Order of two Bloch levels at X in a square lattice with plane group p4mm

A particle in the infinite continuum has H = −∇² + V, with

V = 0.6 C₁ − C₂ − 0.3 C₃ − 0.6 C₄
C₁ = cos x + cos y
C₂ = cos x cos y
C₃ = cos 2x cos y + cos x cos 2y
C₄ = cos 2x cos 2y

Lengths are in units of a/2π and energies of (2πħ/a)²/2m, for a square of side a. Reciprocal vectors G = (h, j) have integer entries, and |G|² = h² + j².

At Bloch vector k = (1/2, 0), sector A is even under (x, y) → (x, −y), and odd under (−x, y). Sector B is even under (−x, y) and (−x, −y). Bound their lowest levels, E_A and E_B, and Δ = E_B − E_A.

Bounds are rounded outwards (lower ones down, upper ones up), and each term in a sum's upper bound is rounded up. Percentages, and bounds on Δ for this V, come from the printed numbers.

Term by term V ≥ −(0.6×2 + 1×1 + 0.3×2 + 0.6×1) = −3.4, and subdividing the cell proves V ≥ v = −2.21.

Sector A has symmetrized waves of kinetic energy 0.25, 1.25, 2.25, …, of which eight are needed.

function | kinetic energy t | mean square
f₁ = sin(x/2) | 0.25 | 1/2
f₂ = sin(x/2) cos y | 1.25 | 1/4
f₃ = sin(3x/2) | 2.25 | 1/2
f₄ = sin(3x/2) cos y | 3.25 | 1/4
f₅ = sin(x/2) cos 2y | 4.25 | 1/4
f₆ = sin(3x/2) cos 2y | 6.25 | 1/4
f₇ = sin(5x/2) cos y | 7.25 | 1/4
f₈ = sin(5x/2) cos 2y | 10.25 | 1/4

C₁f₁ = −(1/2) f₁ + f₂ + (1/2) f₃
C₂f₁ = −(1/2) f₂ + (1/2) f₄
C₃f₁ = −(1/2) f₄ − (1/2) f₅ + (1/2) f₆ + (1/2) f₇
C₄f₁ = −(1/2) f₆ + (1/2) f₈
Vf₁ = −0.3 f₁ + 1.1 f₂ + 0.3 f₃ − 0.35 f₄ + 0.15 f₅ + 0.15 f₆ − 0.15 f₇ − 0.3 f₈

So f₁ has energy θ = 0.25 − 0.3 = −0.05, and squared couplings (after normalization) w₂ = 1.1²/2 = 0.605, w₃ = 0.3² = 0.09, w₄ = 0.35²/2 = 0.06125, w₅ = 0.15²/2 = 0.01125, w₆ = 0.15²/2 = 0.01125, w₇ = 0.15²/2 = 0.01125 and w₈ = 0.3²/2 = 0.045. W = V − v is nonnegative with mean 1.91 in f₁, so Cauchy–Schwarz gives W ≥ |Wf₁⟩⟨Wf₁|/⟨f₁, Wf₁⟩ (Aronszajn). This rank-one term lifts the lowest level of −∇² + v from −1.96 to at least E, for any E between that and the next level, −0.96, at which Σ w/(t + v − E) ≤ 1.91²/(E + 1.96) − 1.91. At E = −1.19 the left side is 0.605/0.23 + 0.09/1.23 + 0.06125/2.23 + 0.01125/3.23 + 0.01125/5.23 + 0.01125/6.23 + 0.045/9.23 ≤ 2.631 + 0.074 + 0.028 + 0.004 + 0.003 + 0.002 + 0.005 = 2.747 and the right is at least 2.827, so E_A ≥ −1.19. V averages −0.225 in f₂, so f₁ + u f₂ has energy (−0.05 + 1.1 u + 0.5125 u²)/(1 + 0.5 u²), and u = −0.74 gives E_A ≤ −0.45.

Sector B starts at t = 0.25, 1.25, 2.25, …, of which eight are needed.

function | t | mean square
g₁ = cos(x/2) | 0.25 | 1/2
g₂ = cos(x/2) cos y | 1.25 | 1/4
g₃ = cos(3x/2) | 2.25 | 1/2
g₄ = cos(3x/2) cos y | 3.25 | 1/4
g₅ = cos(x/2) cos 2y | 4.25 | 1/4
g₆ = cos(3x/2) cos 2y | 6.25 | 1/4
g₇ = cos(5x/2) cos y | 7.25 | 1/4
g₈ = cos(5x/2) cos 2y | 10.25 | 1/4

C₁g₁ = (1/2) g₁ + g₂ + (1/2) g₃
C₂g₁ = (1/2) g₂ + (1/2) g₄
C₃g₁ = (1/2) g₄ + (1/2) g₅ + (1/2) g₆ + (1/2) g₇
C₄g₁ = (1/2) g₆ + (1/2) g₈
Vg₁ = 0.3 g₁ + 0.1 g₂ + 0.3 g₃ − 0.65 g₄ − 0.15 g₅ − 0.45 g₆ − 0.15 g₇ − 0.3 g₈

Here θ = 0.25 + 0.3 = 0.55, and w₂ = 0.1²/2 = 0.005, w₃ = 0.3² = 0.09, w₄ = 0.65²/2 = 0.21125, w₅ = 0.15²/2 = 0.01125, w₆ = 0.45²/2 = 0.10125, w₇ = 0.15²/2 = 0.01125 and w₈ = 0.3²/2 = 0.045. Now W has mean 2.51, and E = −0.97 lies between −1.96 and −0.96. The sum is 0.005/0.01 + 0.09/1.01 + 0.21125/2.01 + 0.01125/3.01 + 0.10125/5.01 + 0.01125/6.01 + 0.045/9.01 ≤ 0.500 + 0.090 + 0.106 + 0.004 + 0.021 + 0.002 + 0.005 = 0.728, against 2.51²/0.99 − 2.51 ≥ 3.853, so E_B ≥ −0.97. V averages 0 in g₄, so g₁ + u g₄ has energy (0.55 − 0.65 u + 1.625 u²)/(1 + 0.5 u²), and u = 0.23 gives E_B ≤ 0.48.

So far −0.52 ≤ Δ ≤ 1.67, which leaves the order open. Now let P project on a sector's n functions of least kinetic energy, listed above or not. Ritz's upper bound ignores the rest. Schur's lower bound keeps the couplings to them, but lowers V to −2.21 among them. Aronszajn's lowers W = V + 2.21 ≥ 0 to WP(PWP)⁻¹PW, and also bounds the second level, which Temple's inequality needs.

sector | n | Ritz (upper) | Schur | Aronszajn | Temple | (upper − best lower)/splitting | time
A | 1 | −0.05 | −1.44 | −1.19 | no bound | 121% | 3 ms
A | 3 | −0.51 | −0.66 | −0.64 | −0.70 | 14% | 3 ms
A | 7 | −0.5818 | −0.5869 | −0.5867 | −0.6050 | 0.52% | 3 ms
A | 16 | −0.585958 | −0.585989 | −0.585989 | −0.586281 | 0.0033% | 4 ms
A | 37 | −0.58598619 | −0.58598621 | −0.58598621 | −0.58598649 | 2.1×10⁻⁶% | 5 ms
B | 1 | 0.55 | −0.97 | −0.97 | no bound | 162% | 3 ms
B | 3 | 0.48 | 0.11 | 0.17 | −0.10 | 33% | 3 ms
B | 7 | 0.3595 | 0.3530 | 0.3531 | 0.3038 | 0.68% | 3 ms
B | 16 | 0.354424 | 0.354342 | 0.354343 | 0.352713 | 0.0086% | 4 ms
B | 37 | 0.35435088 | 0.35435087 | 0.35435087 | 0.35435064 | 1.1×10⁻⁶% | 7 ms

Hence 0.94033706 ≤ Δ ≤ 0.94033709, and A is lower. Among all the levels at this k (uncertified), E_A is band 1 and E_B is band 2.

First-order perturbation theory gives Δ = 0.6. Second order gives −0.05 − 0.605/1 − 0.09/2 − 0.06125/3 − 0.01125/4 − 0.01125/6 − 0.01125/7 − 0.045/10 ≈ −0.731 for A, which is provably too low, by about 15% of |Δ|. For B it gives 0.55 − 0.005/1 − 0.09/2 − 0.21125/3 − 0.01125/4 − 0.10125/6 − 0.01125/7 − 0.045/10 ≈ 0.404, which is provably too high, by about 5.3% of |Δ|.

By Hellmann–Feynman, ⟨C⟩ is a level's slope in that term's amplitude. The means in the converged states are uncertified, and the last column is proved.

term | mean in f₁ | in state A | in g₁ | in state B | Δ without the term
C₁ | −1/2 | −1.32 | 1/2 | −0.07 | [−0.136, −0.135]
C₂ | 0 | 0.45 | 0 | 0.05 | [0.529, 0.530]
C₃ | 0 | −0.30 | 0 | 0.16 | [1.09, 1.10]
C₄ | 0 | 0.07 | 0 | 0.02 | [0.906, 0.907]

Removing C₁ reverses the order.